Carrying a lower bound's operators from one geometry to the next: 7 electrons in 6 orbitals of the radical [CH2]OC#N with its C3–N bond stretched to 1.35 Å

The radical C₂H₂NO (SMILES [CH2]OC#N, with its heavy atoms numbered from the left), with its C3–N bond stretched from 1.15 to 1.35 Å. It lies in the xy plane. We keep 7 electrons in 6 localized ROHF/6-31G orbitals of the doublet, and freeze the other 22. Filled in the mean field: 1 = s(N), 2 = σ(C3–N), 3 = π(C3–N). Half filled: 4 = pz(C1). Empty: 5 = π*(C3–N), 6 = σ*(C3–N).

Let a_p and b_p remove an up and a down electron from orbital p, and E_pq = a_p†a_q + b_p†b_q. Then H = Σ h_pq E_pq + ½ Σ (pq|rs) (E_pq E_rs − δ_qr E_ps) is defined by these rounded integrals, with h_pq = h_qp and (pq|rs) = (qp|rs) = (rs|pq). Any others are set to zero. That can drop small repulsion integrals, apart from their mean field, which we add to h. With that and the rounding, this H is only a model of the active space. Energies are in millihartree.
h11 = −3426, h22 = −3879, h33 = −3014, h44 = −1449, h55 = −2776, h66 = −2827, h12 = −284, h13 = 5, h15 = 5, h16 = 123, h23 = 3, h25 = 5, h26 = 296, h35 = 318, h36 = −8, h56 = −20
(11|11) = 746, (11|22) = 468, (11|33) = 470, (11|44) = 145, (11|55) = 482, (11|66) = 550, (22|22) = 748, (22|33) = 535, (22|44) = 189, (22|55) = 537, (22|66) = 698, (33|33) = 487, (33|44) = 186, (33|55) = 495, (33|66) = 535, (44|44) = 543, (44|55) = 201, (44|66) = 183, (55|55) = 526, (55|66) = 552, (66|66) = 716
(12|12) = 17, (13|13) = 54, (14|14) = 2, (15|15) = 64, (16|16) = 53, (23|23) = 64, (25|25) = 31, (26|26) = 165, (35|35) = 161, (36|36) = 31, (56|56) = 44
(11|12) = 2, (11|16) = 61, (11|23) = −3, (11|26) = −137, (11|35) = −180, (11|56) = 5, (22|12) = 24, (22|16) = −74, (22|23) = −3, (22|25) = −3, (22|26) = −12, (22|35) = −4, (22|36) = 3, (33|12) = 16, (33|13) = −2, (33|16) = −33, (33|26) = −22, (33|35) = −30, (33|36) = 3, (44|12) = −2, (44|13) = 2, (44|15) = −3, (44|16) = −12, (44|23) = 7, (44|25) = 4, (44|26) = 19, (44|35) = 35, (44|36) = 2, (44|56) = 3, (55|12) = 10, (55|16) = −31, (55|26) = −12, (55|35) = −14, (66|12) = 22, (66|16) = −50, (66|23) = −4, (66|25) = −4, (66|26) = −64, (66|35) = −50, (66|36) = 2
(12|16) = −20, (12|26) = −30, (12|35) = −22, (13|15) = −57, (13|23) = 23, (13|25) = −15, (13|35) = 2, (13|36) = −14, (13|56) = 15, (15|16) = 2, (15|23) = −33, (15|25) = 6, (15|35) = −2, (15|36) = 7, (15|56) = −24, (16|26) = −12, (16|35) = −24, (23|25) = 13, (23|26) = 3, (23|35) = 6, (23|36) = 6, (23|56) = 49, (25|36) = 30, (25|56) = 9, (26|35) = 127, (26|36) = −2, (26|56) = −4, (35|56) = −2, (36|56) = 2

E₀ is the lowest energy of this finite-basis H for 7 electrons with total spin 1/2. ⟨H⟩ is linear in the moments γ_pq = ⟨E_pq⟩ and Γ(pq|rs) = ⟨E_pq E_rs⟩ − δ_qr γ_ps, the spin-free one- and two-electron reduced density matrices (RDMs). As H is real, we can take the state to be real, with γ_pq = γ_qp and Γ(pq|rs) = Γ(rs|pq) = Γ(qp|sr). Minimizing ⟨H⟩ over all values of the moments that meet a chosen set of necessary conditions is a semidefinite program, and gives a lower bound (the variational 2-RDM method, or bootstrap).

Our operators are the excitations E_pq, the triplet excitations M_pq = √6 b_p†a_q, the singlet pairs S_pq = b_q a_p + b_p a_q, the triplet pairs T_pq = √6 a_q a_p, the hole pairs S† and T†, and c_p = √2 a_p and c†. The square roots only clear fractions. Averaging a state over all directions of its spin leaves γ and Γ unchanged, so we always do so, for trial states too. Then γ and Γ determine the averages of our operators' products. Normal ordering gives
⟨S_pq†S_rs⟩ = Γ(pr|qs) + Γ(ps|qr)
For holes, add 2δ_pq w_rs + 2δ_rs w_pq − δ_ps w_rq − δ_rq w_ps to each Γ(pq|rs), where w = δ − γ.

The N-representability conditions that we impose are:
- Sum rules, two for the number of electrons and one for the total spin: Σ γ_pp = 7, Σ_r Γ(pq|rr) = 6γ_pq and Σ Γ(pq|qp) = −12.
- Box bounds: 0 ≤ γ_pp ≤ 2, 0 ≤ Γ(pp|qq) ≤ 4, and any other γ is within ±1 and Γ within ±2.
- ⟨A†A⟩ ≥ 0 for each single operator A above.
- The square O†O has ⟨O†O⟩ ≥ 0 for every real combination O of the operators in a chosen basis, so that their moment matrix ⟨A†B⟩ is positive semidefinite. It has a block for each type of operator, and the constant 1 counts as type E. Complete blocks give the P (S, T), Q (S†, T†) and G (E, M) conditions.

This H is small enough to diagonalize, so we do that first. To make a trial state, we take the main kets of the exact lowest state, and optimize and round their amplitudes. This trial state, which we don't normalize, gives an upper bound. In its kets, pq creates the singlet pair a_p†b_q† + a_q†b_p†, pp creates a_p†b_p†, and a lone p creates a_p†.
ψ = 200|11 22 33 4⟩ − 40|11 22 55 4⟩ − 13|11 33 66 4⟩ − 8|22 33 55 4⟩ − 7|11 26 35 4⟩ + 6|11 23 56 4⟩ + 5|11 55 66 4⟩ − 5|22 33 66 4⟩ − 4|11 22 66 4⟩ + 4|16 22 35 4⟩ − 3|11 33 55 4⟩ + 2|11 22 35 4⟩ − 2|12 33 55 4⟩ − 2|12 33 66 4⟩ + |12 55 66 4⟩ + |26 33 55 4⟩
Its energy is U ≈ −13520.668, and its correlation energy, counted from its first ket, is 75. The orbitals hold 1.99, 1.98, 1.91, 1.00, 0.09 and 0.03 electrons. By the gap we mean U minus the lower bound, and by a gain or loss a rise or fall of the lower bound. We also solve with complete blocks beforehand, and use that bound and E₀ to judge our progress and decide when to stop.

We start from 21 operators, and add 20 by a quick search that, after each solve, takes the candidate with the highest estimated gain per operator. That gives this basis:
Block E: 1, E11, E16, E21, E22, E26, E31, E32, E35, E36, E44, E51, E52, E53, E56, E62, E66
Block M: M22, M26, M62, M66
Block S: S22, S26, S66
Block S†: S11†, S12†, S16†, S22†, S26†, S33†, S35†, S55†, S66†
Block T: T26
Block T†: T12†, T26†, T35†
Block c: c2, c6
Block c†: c2†, c6†
The bound is then −13935.

At each step we look for single operators or small groups that would rule out the current minimizer, and shortlist them, mainly by cheap estimates that use ψ. We try each candidate by solving again, and keep the one that raises the bound most per operator. Those that we show or work through are picked afterwards: the winner, and a sample that favours large gains and violations. Choices are made before rounding, and ties or very near ties are broken arbitrarily. Gains, losses and computed bounds follow from the rounded gaps, so a very small gain or loss shows as zero. Moments, matrix entries, weights and other diagnostics are each rounded from unrounded values, so they can disagree in the last digits, or show as zero when small. Numbers are computed in floating point unless they are called proved. Proved bounds are rounded outwards, and the windows between them come from the printed numbers, as do percentages. By the minimizer we mean the optimal moments, taken near their analytic centre if they aren't unique.

In tables, O combines the new operators, and perhaps some already in the basis, so that its square has a negative average at the minimizer.

Steps 1 to 19, showing only what we keep:
step | gap | add | O | ⟨O†O⟩ | in ψ | gain
1 | 414 | E33 | E33 + E36 − 0.8 E16 − 0.8 E26 | −7.2 | 3.8 | 90
2 | 324 | T16† | T16† + T35† | −7.4 | 0.02 | 78
3 | 245.6 | E65 | E56 + E65 | −3.2 | 0.15 | 49.6
4 | 196.0 | E15 | E15 + E16 | −3.9 | 0.01 | 31.6
5 | 164.4 | E13 | E13 − E15 | −1.6 | 0.01 | 50.1
6 | 114.3 | E23 | E15 − E23 | −1.0 | 0.03 | 35.3
7 | 79.0 | E25 | E15 + E25 | −2.4 | <0.01 | 21.2
8 | 57.8 | M53 | M26 − 0.2 M53 | −0.20 | 0.19 | 15.6
9 | 42.2 | M11 | M11 + 0.9 M22 | −0.20 | 0.034 | 8.8
10 | 33.4 | M35 | M35 − 0.2 M53 | −0.12 | 0.006 | 4.9
11 | 28.46 | S44† | S11† + S44† | −8.0 | 0.01 | 4.00
12 | 24.46 | E63 | E15 + 0.8 E36 + 0.2 E51 + 0.2 E63 | −0.074 | 0.092 | 3.32
13 | 21.14 | E61 | E16 − 0.1 E53 + 0.07 E61 − 0.03 E62 | −0.0063 | 0.013 | 3.14
14 | 18.00 | E12 | E12 − 0.8 E35 − 0.1 E53 | −0.088 | 0.028 | 2.48
15 | 15.52 | M33 | M33 + 0.8 M66 | −0.10 | 0.086 | 2.80
16 | 12.72 | M55 | M33 + M66 + 0.7 M55 | −0.073 | 0.051 | 2.16
17 | 10.56 | M16 | M16 − M35 + 0.2 M53 | −0.095 | 0.014 | 1.37
18 | 9.19 | M21 | M11 + 0.6 M21 | −0.024 | 0.0092 | 0.88
19 | 8.31 | S11, S33, S55 | S55 + 0.9 S66 + 0.2 S33 + 0.1 S11 | −0.12 | 0.036 | 1.30

With 21 operators added, the gap is 7.01. We stop here, and accept this gap against the 4.66 that complete blocks would leave. We try removing each operator in turn, and drop S26, S26†, T26, T12†, c2, c6, c2† and c6†, which add little. The gap is then 7.16.

The dual solution is a certificate: it writes ⟨H⟩ as the bound plus nonnegative terms, such as weighted squares. A term's slack is its value in ψ, so the slacks add up to the gap and show where the bound, or ψ, falls short. In a tight certificate, an operator's square can therefore have a large weight only if the operator nearly annihilates ψ. A certificate's split into squares isn't unique, so squares that we quote in different places can come from different splits.

The sum-of-squares certificate for the conditions that we chose, rounded to rational numbers and verified in exact arithmetic, proves E₀ ≥ −13527.83. These are some of its main squares:
weight | operator | slack
520 | E26 + 0.27 E35 − 0.19 E11 + 0.55 + … | 0.7
154 | E35 − 0.52 E11 − 0.22 E16 + 0.68 + … | 1.2
138 | E22 + 0.96 E66 + 0.49 E12 − 2.1 + … | 0.7
94 | M26 + 0.28 M35 + 0.27 M11 − 0.22 M66 + … | 0.3
Since E26 puts an electron into the nearly full σ(C3–N), it nearly annihilates ψ, and its square averages to only 0.028 there.
The sum E22 + E66 counts the electrons in σ(C3–N) and σ*(C3–N) together, and that number fluctuates much less than its parts: its variance is 0.0066 in ψ, against 0.031 for E22 alone.
Since M26 puts an electron into the nearly full σ(C3–N), it nearly annihilates ψ, and its square averages to only 0.033 there.

With the trial state, we have proved −13527.83 ≤ E₀ ≤ −13520.66, a window of 7.17, or 10% of ψ's correlation energy. Our earlier diagonalization gave E₀ ≈ −13521.22, so the lower bound is off by 6.61 and the upper by 0.56.

The next geometry: 7 electrons in 6 orbitals of the radical [CH2]OC#N with its C3–N bond stretched to 1.90 Å. We number each geometry's orbitals to match the last as well as we can, by their names, integrals and mean-field density, and carry each operator over by those numbers. H now has these integrals:
h11 = −3219, h22 = −2952, h33 = −2565, h44 = −1454, h55 = −2517, h66 = −2767, h12 = −168, h13 = 23, h16 = 175, h23 = 6, h25 = 6, h26 = 98, h35 = 158, h36 = −14, h56 = −12
(11|11) = 693, (11|22) = 342, (11|33) = 452, (11|44) = 133, (11|55) = 454, (11|66) = 656, (22|22) = 610, (22|33) = 424, (22|44) = 203, (22|55) = 452, (22|66) = 418, (33|33) = 424, (33|44) = 178, (33|55) = 439, (33|66) = 458, (44|44) = 545, (44|55) = 194, (44|66) = 147, (55|55) = 471, (55|66) = 468, (66|66) = 697
(12|12) = 15, (13|13) = 66, (15|15) = 66, (16|16) = 123, (23|23) = 51, (24|24) = 3, (25|25) = 48, (26|26) = 76, (35|35) = 176, (36|36) = 21, (56|56) = 25
(11|12) = 5, (11|13) = 3, (11|15) = −4, (11|16) = 15, (11|23) = −11, (11|26) = −113, (11|35) = −195, (11|36) = 6, (11|56) = 9, (22|12) = 15, (22|13) = −3, (22|16) = −65, (22|23) = 5, (22|25) = −5, (22|26) = 83, (22|35) = 97, (22|36) = 2, (22|56) = −8, (33|12) = 9, (33|13) = −5, (33|15) = 3, (33|16) = −30, (33|23) = −2, (33|26) = −7, (33|35) = −30, (33|36) = 4, (44|15) = −2, (44|16) = −13, (44|23) = 10, (44|25) = 8, (44|26) = 24, (44|35) = 46, (55|12) = 4, (55|13) = −4, (55|15) = 3, (55|16) = −28, (55|23) = −4, (55|25) = −3, (55|26) = 7, (55|35) = −8, (55|56) = −3, (66|12) = 17, (66|13) = −2, (66|16) = −29, (66|23) = −11, (66|25) = −2, (66|26) = −97, (66|35) = −143, (66|36) = 7, (66|56) = 6
(12|13) = −3, (12|16) = −39, (12|26) = −7, (12|35) = −5, (13|15) = −65, (13|23) = 9, (13|35) = 2, (13|36) = −7, (13|56) = 6, (15|16) = 4, (15|23) = −13, (15|25) = −7, (15|36) = 3, (15|56) = −7, (16|26) = −5, (16|35) = −17, (16|56) = 2, (23|25) = 44, (23|26) = 4, (23|35) = 9, (23|36) = 6, (23|56) = 25, (25|26) = −3, (25|35) = −2, (25|36) = 18, (25|56) = 15, (26|35) = 96, (26|36) = −4, (26|56) = −6, (35|36) = −4, (35|56) = −8, (36|56) = −10

As before, we first diagonalize H, solve with complete blocks, and make a trial state:
ψ = 100|11 22 33 4⟩ − 39|11 22 55 4⟩ − 9|22 33 66 4⟩ − 6|11 26 33 4⟩ − 6|11 33 66 4⟩ + 5|11 22 35 4⟩ + 5|11 23 56 4⟩ − 4|11 26 35 4⟩ + 4|22 55 66 4⟩ − 3|11 22 36 4⟩ − 3|11 33 55 4⟩ + 3|11 55 66 4⟩ − 3|22 33 55 4⟩ − 2|11 35 66 4⟩ − 2|12 33 55 4⟩ − 2|12 33 66 4⟩ + 2|16 22 35 4⟩ + |12 55 66 4⟩ + |26 33 55 4⟩
Its energy is U ≈ −11681.589, and its correlation energy, counted from its first ket, is 116. The orbitals hold 1.98, 1.96, 1.72, 1.00, 0.29 and 0.06 electrons, each rounded separately.

With the same 54 operators, the bound is −11704.62 and the gap is 23.03. This is what removing some of them would lose, for the last H and for this one:
operator | loss before | loss now
E52 | 0.62 | 4.70
E63 | 1.29 | 3.36
E65 | 2.14 | 8.8
M66 | 6.38 | 3.01
S33 | 1.19 | 0.04
S11† | 13.38 | 30.1
S16† | 0.51 | 0.56
T16† | 0.42 | 0.52

If a square averages to −v at the minimizer, forcing it up to zero should raise the bound by about kv²/2, where k is its stiffness. A new operator often gains more than that, since it allows other squares too. One extra solve gives the stiffness of every square: 1/k = gᵀ(∇²Φ)⁻¹g, where g is the gradient of that average with respect to the independent moments, and Φ = −μ Σ log det is the interior-point solver's barrier, summed over the blocks and scalar inequalities, at the central path's point with μ = gap/200.

Step 1. The gap is 23.03. We try 31 candidates, and show 9.
Terms with most slack, taking at most one from each block: the square of E35 + 0.9 E26 − 0.88 E11 + 0.86 + … with weight 128 has 8; the square of S11† + 0.26 S22† + 0.21 S33† + 0.15 S66† + … with weight 118 has 1.7.
(a) The minimizer has Γ(22|33) = 3.19 (3.38 in ψ). For A = S23†, B = S25† and C = S56†,
⟨A†A⟩ = 2 − γ22 − γ33 + Γ(22|33) + Γ(23|32) = 0
⟨A†B⟩ = −γ35 + Γ(22|35) + Γ(23|52) = −0.10, ⟨B†B⟩ = 2 − γ22 − γ55 + Γ(22|55) + Γ(25|52) = 0.08
⟨A†C⟩ = Γ(25|36) + Γ(26|35) = −0.42, ⟨B†C⟩ = −γ26 + Γ(25|56) + Γ(26|55) = 0.07, ⟨C†C⟩ = 2 − γ55 − γ66 + Γ(55|66) + Γ(56|65) = 1.61
So O = A + 0.4B + 0.2C has ⟨O†O⟩ = −0.16, against 0.012 in ψ.
Adding S23†, S25† and S56† would give the enlarged matrix the lowest eigenvalue −0.17, whose eigenvector's square has stiffness 46, which suggests a gain of 0.66. They gain 5.27, and separately they gain 0.44, 0.04 and 0.32.
(b) The minimizer has Γ(36|56) = 0.05 (0.00 in ψ; coefficient −20 in ⟨H⟩, counting every term with this moment). For A = S66, B = S35, C = S11 and D = S22,
⟨A†A⟩ = 2Γ(66|66) = 0.092
⟨A†B⟩ = 2Γ(36|56) = 0.092, ⟨B†B⟩ = Γ(33|55) + Γ(35|53) = 0.10
⟨A†C⟩ = 2Γ(16|16) = −0.45, ⟨B†C⟩ = 2Γ(13|15) = 0.03, ⟨C†C⟩ = 2Γ(11|11) = 3.90
⟨A†D⟩ = 2Γ(26|26) = −0.39, ⟨B†D⟩ = 2Γ(23|25) = −0.03, ⟨C†D⟩ = 2Γ(12|12) = 0.06, ⟨D†D⟩ = 2Γ(22|22) = 3.77
So O = A − 0.6B + 0.1C + 0.1D has ⟨O†O⟩ = −0.073, against 0.030 in ψ.
Adding S35 would give eigenvalue −0.068 and stiffness 60, so we expect 0.14. It gains 0.23.
Gains from other candidates: M12 → 0.81; M36 → 0.40; M65 → 0.31; S56 → 0.14; S26† → 1.33; T13†, T15† and T23† → 1.34; T25† → 0.10.
We keep S23†, S25† and S56†. To see why S23† and S56† go together, note that S23†|11 23 56 4⟩ = −2 S56†|11 22 33 4⟩ and S23†|11 26 35 4⟩ = S56†|11 22 33 4⟩. In ψ, |11 23 56 4⟩, |11 26 35 4⟩ and |11 22 33 4⟩ have amplitudes 5, −4 and 100, so they cancel in S23† + 0.14 S56†. Its square averages to 0.0017 in ψ, against 0.035 for S23† alone. The new certificate has S56† in the square of S23† + 0.79 S25† + 0.19 S56† + 0.18 S11† + …, with weight 45, and its cross terms with S56† supply 13 of the coefficient 14 of Γ(26|55) in ⟨H⟩.

With 3 operators added, the gap is 17.76. We stop here, and accept this gap against the 10.80 that complete blocks would leave. We try removing each operator in turn, and drop M16, S33 and S55, which add little. The gap is then 17.97.

The sum-of-squares certificate for the conditions that we chose, rounded to rational numbers and verified in exact arithmetic, proves E₀ ≥ −11699.56. These are some of its main squares:
weight | operator | slack
172 | E26 − 0.52 E66 − 0.51 E11 + 0.74 + … | 3.6
156 | S11† − 0.2 S35† + 0.18 S16† + 0.13 S66† + … | 1.4
131 | E16 − 0.28 E21 − 0.21 E22 + 0.6 + … | 1.1
92 | E35 − 0.78 E11 − 0.41 E66 + 1.36 + … | 3.0
Note that S11†|22 33 66 4⟩ = S66†|11 22 33 4⟩. These kets have amplitudes −9 and 100 in ψ, so they cancel in S11† + 0.09 S66†. Its square averages to 0.0039 in ψ, against 0.036 for S11† alone.

With the trial state, we have proved −11699.56 ≤ E₀ ≤ −11681.58, a window of 17.98, or 16% of ψ's correlation energy. Our earlier diagonalization gave E₀ ≈ −11682.78, so the lower bound is off by 16.78 and the upper by 1.20.

Here is a summary, with the gap that each H has if we give it the final basis, or complete blocks:
C3–N in Å | gap at first | added | dropped | kept | gap then | with the final basis | with complete blocks
1.35 | 414 | 21 | 8 | 54 | 7.16 | 8.73 | 4.66
1.9 | 23.03 | 3 | 3 | 54 | 17.97 | 17.97 | 10.80